Casimir bounds for a Heisenberg magnet on a graph of five sites and six bonds

Site i has spin sᵢ and spin vector Sᵢ (ħ = 1). Enclose the lowest eigenvalue E₀ of
  (a) H = S₁·S₂ + 2S₁·S₃ + 5S₂·S₃ + 2S₂·S₄ + 5S₃·S₄ + S₄·S₅, with all spins 1/2
  (b) H = 2S₁·S₂ + 2S₁·S₃ + 4S₂·S₃ + 2S₂·S₄ + 2S₃·S₄ + 5S₄·S₅, with all spins 1/2
  (c) H = S₁·S₂ + S₁·S₃ + 2S₂·S₃ + S₂·S₄ + S₃·S₄ + S₄·S₅, with spin 1/2 on sites 1, 2, 3 and 5; 3/2 on site 4

Bounds are rounded outwards (lower ones down, upper ones up). Percentages come from the rounded numbers as printed.

(a) Giving each term its own lowest eigenvalue, E₀ ≥ −12. Larger blocks can do better, and the addition of angular momenta solves some of them.

If the spins of two groups of sites add up to p ≥ q, the scalar product of their spin vectors is at least −q(p + 1). Allowing stars (a site with some of its neighbours), write H as the sum of the left sides in
  S₂·(S₁ + S₃ + S₄) ≥ −(1/2)·(5/2) = −5/4
  2S₃·(S₂ + S₄) ≥ −2·(1/2)·2 = −2
  2S₃·(S₁ + S₂ + S₄) ≥ −2·(1/2)·(5/2) = −5/2
  S₄·(S₂ + S₃ + S₅) ≥ −5/4
The shared terms add up: 1 + 2 + 2 = 5 for S₂·S₃; 1 + 1 = 2 for S₂·S₄; 2 + 2 + 1 = 5 for S₃·S₄. So E₀ ≥ −7.

Over all pairs of a group with total spin S, Σ Sᵢ·Sⱼ = [S(S+1) − Σ sᵢ(sᵢ+1)]/2. Allowing fully connected groups, write H as the sum of the left sides in
  S₃·(S₂ + S₄) ≥ −(1/2)·2 = −1
  S₃·(S₁ + S₂ + S₄) ≥ −5/4
  S₄·(S₃ + S₅) ≥ −1
  S₁·S₂ + S₁·S₃ + S₂·S₃ ≥ (3/4 − 3·(3/4))/2 = −3/4
  2[S₂·S₃ + S₂·S₄ + S₃·S₄] ≥ 2(3/4 − 3·(3/4))/2 = −3/2
Here 1 + 1 + 1 + 2 = 5 for S₂·S₃, S₃·S₄; 1 + 1 = 2 for S₁·S₃. So E₀ ≥ −11/2 = −5.5. Allowing bipartite blocks (two groups with every bond between them) gains nothing.

For an upper bound, take 3a − 2b, where a = (2,3)(4,5), b = (2,5)(3,4) are products of singlets (↑↓ − ↓↑)/√2, with the free spin up. Between two of them, Sᵢ·Sⱼ is −3/4 or 3/4 times the overlap if their bonds link i to j in an odd or even number of steps, and otherwise 0. So
  ⟨a|H|a⟩ = (3/4)(−5 − 1) = −9/2
  ⟨a|b⟩ = −1/2, ⟨a|H|b⟩ = (−3/8)(−5 + 2 − 5 − 1) = 27/8
  ⟨b|H|b⟩ = (3/4)(−5) = −15/4
and ⟨H⟩ = [9·(−9/2) − 12·(27/8) + 4·(−15/4)]/[9 − 12·(−1/2) + 4] = −96/19 ≤ −5.0526.

Hence −5.5 ≤ E₀ ≤ −5.0526, a gap of 8.9% of the trial energy's depth below the spectrum's mean (at 0). Numerically (uncertified) E₀ ≈ −5.1124, so the lower bound has 87% of the slack.

(b) Term by term, E₀ ≥ −51/4.

Allowing stars, write H as the sum of the left sides in
  5S₄·S₅ ≥ −5·(1/2)·(3/2) = −15/4
  2S₂·(S₁ + S₃ + S₄) ≥ −5/2
  2S₃·(S₁ + S₂ + S₄) ≥ −5/2
Here 2 + 2 = 4 for S₂·S₃. So E₀ ≥ −35/4 = −8.75.

Allowing fully connected groups, write H as the sum of the left sides in
  5S₄·S₅ ≥ −15/4
  2[S₁·S₂ + S₁·S₃ + S₂·S₃] ≥ −3/2
  2[S₂·S₃ + S₂·S₄ + S₃·S₄] ≥ −3/2
Here 2 + 2 = 4 for S₂·S₃. So E₀ ≥ −27/4 = −6.75.

For an upper bound, take the state with
  the singlets S₂·S₃ = S₄·S₅ = −3/4
  S₁ᶻ = 1/2
A bond between separate factors of the state gives ⟨Sᵢᶻ⟩⟨Sⱼᶻ⟩. This gives ⟨H⟩ = 4·(−3/4) + 5·(−3/4) = −27/4 = −6.75. The bounds meet, so E₀ = −27/4 = −6.75.

(c) Term by term, E₀ ≥ −27/4.

Allowing stars, write H as the sum of the left sides in
  S₄·S₅ ≥ −(1/2)·(5/2) = −5/4
  S₂·(S₁ + S₃ + S₄) ≥ −(1/2)·(7/2) = −7/4
  S₃·(S₁ + S₂ + S₄) ≥ −7/4
Here 1 + 1 = 2 for S₂·S₃. So E₀ ≥ −19/4 = −4.75.

Allowing fully connected groups, write H as the sum of the left sides in
  S₄·S₅ ≥ −5/4
  S₁·S₂ + S₁·S₃ + S₂·S₃ ≥ (3/4 − 3·(3/4))/2 = −3/4
  S₂·S₃ + S₂·S₄ + S₃·S₄ ≥ (3/4 − 2·(3/4) − 15/4)/2 = −9/4
Here 1 + 1 = 2 for S₂·S₃. So E₀ ≥ −17/4 = −4.25. Allowing bipartite blocks gains nothing.

For an upper bound, take the state with
  S₂ + S₃ + S₅ (spin 3/2) and S₁ + S₄ (spin 2) coupled to spin 1/2 up, with scalar product −9/2 and ⟨S₁ᶻ⟩ = 1/4, ⟨S₂ᶻ⟩ = ⟨S₃ᶻ⟩ = ⟨S₅ᶻ⟩ = −1/6, ⟨S₄ᶻ⟩ = 3/4
In a group of sites at its largest spin p, Sᵢ acts as sᵢ/p times the group's spin, and an inner bond gives sᵢsⱼ. The moments follow from a rule: if spins p and q are coupled to total spin S with Sᶻ = S, the first has the mean z component [S(S+1) + p(p+1) − q(q+1)]/(2S + 2). This gives ⟨H⟩ = −3/8 − 3/8 + 2·(1/4) − 9/8 − 9/8 − 9/8 = −29/8 = −3.625.

Hence −4.25 ≤ E₀ ≤ −3.625, a gap of 17% of the trial energy's depth below the spectrum's mean (at 0). Numerically E₀ ≈ −3.7025, so the lower bound has 88% of the slack.